Exactly solvable pieces for the mixed-spin (2, 1/2) Heisenberg model on the triangle-decorated kagome lattice, J = (1, 1)

Spins 2 (A sites) and 1/2 (B sites) sit on the infinite kagome lattice with an extra site joined to both ends of every bond. Its 2D cell has nine sites (A1 to A3, B1 to B6), and A2(0,1) is A2 shifted by (0,1) cells. Each cell's 18 bonds form two symmetry classes:
class 1, J₁ = 1: A1–A2, A1–A2(0,1), A1–A3, A1–A3(−1,1), A2–A3, A2–A3(−1,0) (original bonds, making a connected net)
class 2, J₂ = 1: A1–B1, A1–B3, A1–B4(−1,1), A1–B5, A2–B1(0,−1), A2–B2, A2–B3, A2–B6(−1,0), A3–B2, A3–B4, A3–B5, A3–B6 (making a connected net)
H = Σ J Sᵢ·Sⱼ counts each bond once, with ħ = 1. Bound the ground-state energy per site, e.

Decimal bounds are rounded outwards (lower ones down, upper ones up). Gaps and percentages come from the printed numbers.

Let cₖ be the mean of ⟨S·S⟩ over class k. The classes have 2/3 and 4/3 bonds per site, so e = (2/3)c₁ + (4/3)c₂. An operator inequality on a small piece, averaged over its symmetry copies, constrains c₁ and c₂ in any state. Minimizing e under such constraints gives a lower bound. A piece's sites are numbered as listed, and a sum of spins shares its letter with its quantum number.

Single bonds allow −6 ≤ c₁ ≤ 4 for spins 2 and 2 and −3/2 ≤ c₂ ≤ 1 for spins 1/2 and 2, so e ≥ −6, with the optimum c = (−6, −3/2).

Stars.
(a) On the two-arm star {B1, A1, A2(0,1)}, K = S₂+S₃ and T = S₁+K give S₁·K = (1/2)T(T+1) − (1/2)K(K+1) − 3/8, with minimum −5/2 at (K, T) = (4, 7/2) (next −2 at (3, 5/2), then −3/2 at (2, 3/2)). Its two bonds of class 2 give 2c₂ ≥ −5/2, which the last optimum's −3 violates.
(b) On the eight-arm star {A1, B1, B3, B5, B4(−1,1), A2, A3, A2(0,1), A3(−1,1)}, K = S₂+…+S₉ and T = S₁+K give S₁·K = (1/2)T(T+1) − (1/2)K(K+1) − 3, with minimum −22 at (K, T) = (10, 8) (next −20 at (9, 7), then −18 at (8, 6)). Its bonds 1–6, 1–7, 1–8, 1–9 (class 1) and 1–2, 1–3, 1–4, 1–5 (class 2) give 4c₁ + 4c₂ ≥ −22, which the last optimum's −30 violates.
By (a) and (b), e = (1/3)(2c₂) + (1/6)(4c₁ + 4c₂) ≥ −5/6 − 11/3 = −9/2, now at c = (−17/4, −5/4).

Simplices.
(c) On the triangle {A1, A2, A3}, T = S₁+S₂+S₃ gives S₁·S₂ + S₁·S₃ + S₂·S₃ = (1/2)T(T+1) − 9, with minimum −9 at T = 0 (next −8 at 1, then −6 at 2). Its three bonds of class 1 give 3c₁ ≥ −9, which the last optimum's −51/4 violates.
By (a) and (c), e = (2/3)(2c₂) + (2/9)(3c₁) ≥ −5/3 − 2 = −11/3, now at c = (−3, −5/4).

Complete multipartite pieces.
(d) On the braced square {A1, A2, B3, A3}, K = S₃+S₄ and T = S₁+S₂+K give S₁·S₂ + S₁·K + S₂·K = (1/2)T(T+1) − (1/2)K(K+1) − 6, with minimum −10 at (K, T) = (5/2, 1/2) (next −17/2 at (5/2, 3/2), then −15/2 at (3/2, 1/2)). Its bonds 1–2, 1–4, 2–4 (class 1) and 1–3, 2–3 (class 2) give 3c₁ + 2c₂ ≥ −10, which the last optimum's −23/2 violates.
By (a) and (d), e = (4/9)(2c₂) + (2/9)(3c₁ + 2c₂) ≥ −10/9 − 20/9 = −10/3, now at c = (−5/2, −5/4).

Pieces with weighted inner bonds.
(e) On the triangle {B1, A1, A2(0,1)}, K = S₂+S₃ and T = S₁+K give 6S₁·K + S₂·S₃ = 3T(T+1) − (5/2)K(K+1) − 33/4, with minimum −12 at (K, T) = (2, 3/2) and (3, 5/2) (next −11 at (1, 1/2) and (4, 7/2), then −6 at (0, 1/2)). Its bonds 2–3 (class 1) and 1–2, 1–3 (class 2), counted with their weights, give c₁ + 12c₂ ≥ −12, which the last optimum's −35/2 violates.
(f) On the bow tie {A1, A2, A3, A2(0,1), A3(−1,1)}, K = S₂+S₃, L = S₄+S₅, M = K+L and T = S₁+M give 3S₁·M + 2S₄·S₅ + 2S₂·S₃ = (3/2)T(T+1) − (3/2)M(M+1) + L(L+1) + K(K+1) − 33, with minimum −42 at (K, L, M, T) = (2, 2, 4, 2), (2, 3, 5, 3) and (3, 3, 6, 4) (next −40), up to swapping like groups of sites. Its six bonds of class 1, counted with their weights, give 16c₁ ≥ −42, which the last optimum's −40 satisfies.
By (e) and (f), e = (1/9)(c₁ + 12c₂) + (5/144)(16c₁) ≥ −4/3 − 35/24 = −67/24, now at c = (−21/8, −25/32).

Trial states give upper bounds.
Point the spins in a plane, with A1 at 0°, A2 at 120°, A3 at 240°, B1 at 240°, B2 at 0°, B3 at 240°, B4 at 120°, B5 at 120°, B6 at 0° in every cell. Then c₁ = 4cos 120° and c₂ = cos 120°, so e ≤ −2.
Put A3, B1 and B3 down and A1, A2, B2, B4, B5 and B6 up in every cell. Then 4 of 6 and 8 of 12 bonds are antiparallel, so c = (−4/3, −1/3) and e ≤ −4/3 < −1.3333.
On each antiparallel bond, with i up and j down, now apply exp(−2iθ SˣᵢSʸⱼ), and write s = sin θ, u = cos θ. These gates commute, and a partner of spin S shortens a site's mean spin by u^(2S). Summing 2S over a site's partners gives m = 10 (A1, A2), 20 (A3), 8 (B1, B3) and 4 (B2, B4, B5, B6). With g = uᵐ⁻¹, a gated bond's ⟨S·S⟩ is multiplied by gᵢgⱼ + s(gᵢ + gⱼ), and any other's by u^(2S) for each partner that its ends don't share:
  c₁ = (4/3)u¹⁰ − (8/3)u²⁸ − (8/3)su⁹ − (8/3)su¹⁹
  c₂ = (1/3)u⁶ − (1/3)u¹⁶ − (1/3)u²² − (1/3)su³ − (1/3)su⁷ − (1/3)su⁹ − (1/3)su¹⁹
At s = 0.09, c ≈ (−1.5530, −0.4073) and e ≤ −1.5784.
Or isolate the tailed triangle {A1, B1, B3, A2} and the four-arm star {A3, B2, B4, B5, B6}, repeated in every cell. Rotation-averaged ground states make all other bonds vanish. On {A1, B1, B3, A2}, K = S₃+S₄, L = S₂+K and T = S₁+L give S₁·L + S₃·S₄ = (1/2)T(T+1) − (1/2)L(L+1) + (1/2)K(K+1) − 51/8, with minimum −15/2 at (K, L, T) = (3/2, 2, 0). On {A3, B2, B4, B5, B6}, K = S₂+S₃+S₄+S₅ and T = S₁+K give S₁·K = (1/2)T(T+1) − (1/2)K(K+1) − 3, with minimum −6 at (K, T) = (2, 0). So e ≤ (−15/2 − 6)/9 = −3/2 = −1.5.

Each row keeps the pieces above it, except in the last column. Gaps run from the exact fractions above to the −2 of the coplanar state, relative to its magnitude.
pieces added | inequalities kept for these pieces (the strongest for each left side) | e ≥ | gap | e ≥ from these and single bonds
single bonds | 4 | −6.0000 | 200% | −6.0000
stars | 7 | −4.5000 | 125% | −4.5000
simplices | 2 | −3.6667 | 83% | −4.0000
complete multipartite pieces | 2 | −3.3334 | 67% | −3.5556
pieces with weighted inner bonds | 61 | −2.7917 | 40% | −2.7917
The last column also rests on:
  for simplices, e = (4/3)c₂ + (2/9)(3c₁) ≥ −2 − 2 = −4
  for complete multipartite pieces, e = (8/9)c₂ + (2/9)(3c₁ + 2c₂) ≥ −4/3 − 20/9 = −32/9
Of the inequalities kept in all rows together, 66 aren't printed above, as no bound in the table needs them.

So −2.7917 ≤ e ≤ −2.0000. The coplanar state, with c = (−2, −1/2), leaves slack 4 in (e) and 10 in (f). Multiplied by 1/9 and 5/144, that is 56% and 44% of the gap of 19/24. With e ≤ −2, the inequalities above force −2.625 ≤ c₁ ≤ −1.200; −0.900 ≤ c₂ ≤ −0.187.